How much charge puts ArH¹⁸⁺'s 4fφ level at −12.5?

An electron in ℝ³ has H = −½Δ − λ(18/r_A + 1/r_B) in atomic units, with A and B fixed 0.3 apart. 4fφ is the lowest level with axial angular momentum 3. We enclose the coupling λ at which its energy is −12.5.

Bounds are rounded outwards (lower ones down, upper ones up), and the denominator ⟨P·WP⟩ is rounded down. Gaps come from the printed bounds.

Put ξ = (r_A+r_B)/0.3, η = (r_B−r_A)/0.3 and ψ = (x+iy)³e^(−0.75ξ)P(ξ,η), with AB along z. Times 2r_Ar_B, the equation becomes LP = λWP, with W = 5.7ξ + 5.1η ≥ 0.6 and
LP = −(ξ²−1)(P_ξξ − 1.5P_ξ) − 8ξ(P_ξ − 0.75P) − (1−η²)(P_ηη − 0.5625P) + 8ηP_η.
L is symmetric for the weight [(ξ²−1)(1−η²)]³e^(−1.5ξ), under which ξ and η are independent, with ⟨ξ⟩ = 2147/435, ⟨ξ²⟩ = 35657/1305, ⟨η²⟩ = 1/9, ⟨η⁴⟩ = 1/33, ⟨η⁶⟩ = 5/429, ⟨η⁸⟩ = 7/1287 and ⟨η¹⁰⟩ = 7/2431.

λ is the lowest eigenvalue of this problem, and Temple's bound needs a floor ρ under the second. The values of 1/λ are the eigenvalues of the attraction relative to −½Δ + 12.5. For one charge Z they are (1/5)Z times 1/4 (once), 1/5, 1/6, …, from hydrogen's levels at m = 3. By Weyl's inequality, the sum's second is at most A's second plus B's first. So 1/λ₂ ≤ (18/5)(1/5) + (1/5)(1/4), and ρ = 100/77 will do. Adding the two top ones already gives λ ≥ 20/19.

L acts as
L(1) = 0.5625 + 6ξ − 0.5625η²,
L(η) = 8.5625η + 6ξη − 0.5625η³,
L(η²) = −2 + 18.5625η² + 6ξη² − 0.5625η⁴,
L(η³) = −6η + 30.5625η³ + 6ξη³ − 0.5625η⁵,
so P = 12 + 8η + 3η² + η³ has LP = 0.75 + 72ξ + 62.5η + 48ξη + 48.9375η² + 18ξη² + 26.0625η³ + 6ξη³ − 1.6875η⁴ − 0.5625η⁵ and WP = 68.4ξ + 61.2η + 45.6ξη + 40.8η² + 17.1ξη² + 15.3η³ + 5.7ξη³ + 5.1η⁴.
Then ⟨P·LP⟩/⟨P·WP⟩ ≈ 4876.956/4618.214, the mean, is between 1.05602 and 1.05603, so λ ≤ 1.05603. The residual f = LP − 1.06WP is
0.75 − 0.504ξ − 2.372η − 0.336ξη + 5.6895η² − 0.126ξη² + 9.8445η³ − 0.042ξη³ − 7.0935η⁴ − 0.5625η⁵.
Averaged over η, f² is about 1.813 − 1.242ξ + 0.2820ξ², and its exact coefficients give ⟨f²⟩ ≤ 3.39. The variance is at most ⟨f²/W⟩/⟨P·WP⟩, and W ≥ 0.6 puts that under 3.39/(0.6×4618.214) ≤ 0.00123. Temple's bound, mean − variance/(ρ − mean), is λ ≥ 1.05602 − 0.00123/(100/77 − 1.05603) ≥ 1.0509, still short of 20/19.

Goerisch's device recovers what W ≥ 0.6 wastes: for any polynomial w, ⟨f²/W⟩ ≤ 2⟨fw⟩ − ⟨Ww²⟩ + ⟨(f−Ww)²⟩/0.6. From 5.65 at w = 0, the best w of degrees (0,1) in ξ and η gives 1.01 (λ ≥ 1.05511), (1,2) gives 0.635 (λ ≥ 1.05545), (1,4) gives 0.160 (λ ≥ 1.05587), (2,6) gives 0.113 (λ ≥ 1.05591) and (4,8) gives 0.0991 (λ ≥ 1.05593).

At w = 0, dropping any term but the 12 from 12 + 8η + 3η² + η³ leaves [0.13, 1.07] without 8η, [0.969, 1.057] without 3η² and [1.0476, 1.0561] without η³.

Lehmann's method maximizes Temple's bound over all P of given degrees in ξ and η, still with ρ = 100/77. The small w has the same degrees as P, and the large w, which the gap refers to, one more in ξ and two more in η. Each row raises whichever degree turns out to help more.
degrees | λ ≥ (small w) | λ ≥ (large w) | λ ≤ | gap/λ | time
(0,0) | 0.208 | 1.028 | 1.071 | 4.1% | 2 ms
(0,1) | 1.0174 | 1.0539 | 1.0566 | 0.26% | 3 ms
(0,2) | 1.05433 | 1.05590 | 1.05604 | 0.013% | 4 ms
(0,3) | 1.055764 | 1.055974 | 1.056023 | 0.0046% | 6 ms
(1,3) | 1.055969 | 1.056007 | 1.056019 | 0.0011% | 20 ms
(2,3) | 1.0559992 | 1.0560144 | 1.0560180 | 0.00034% | 40 ms
(3,3) | 1.0560059 | 1.0560163 | 1.0560179 | 0.00015% | 70 ms
(4,3) | 1.05600767 | 1.05601690 | 1.05601786 | 9.1×10⁻⁵% | 0.2 s
(4,4) | 1.05601686 | 1.05601746 | 1.05601777 | 2.9×10⁻⁵% | 0.2 s

By scaling, charges 18 and 1 at the distance 0.3λ have the energy (−12.5)/λ². By the virial theorem, distance times energy falls as they part, so ArH¹⁸⁺ at 0.3 has 4fφ above (−12.5)/1.056017 ≥ −11.84.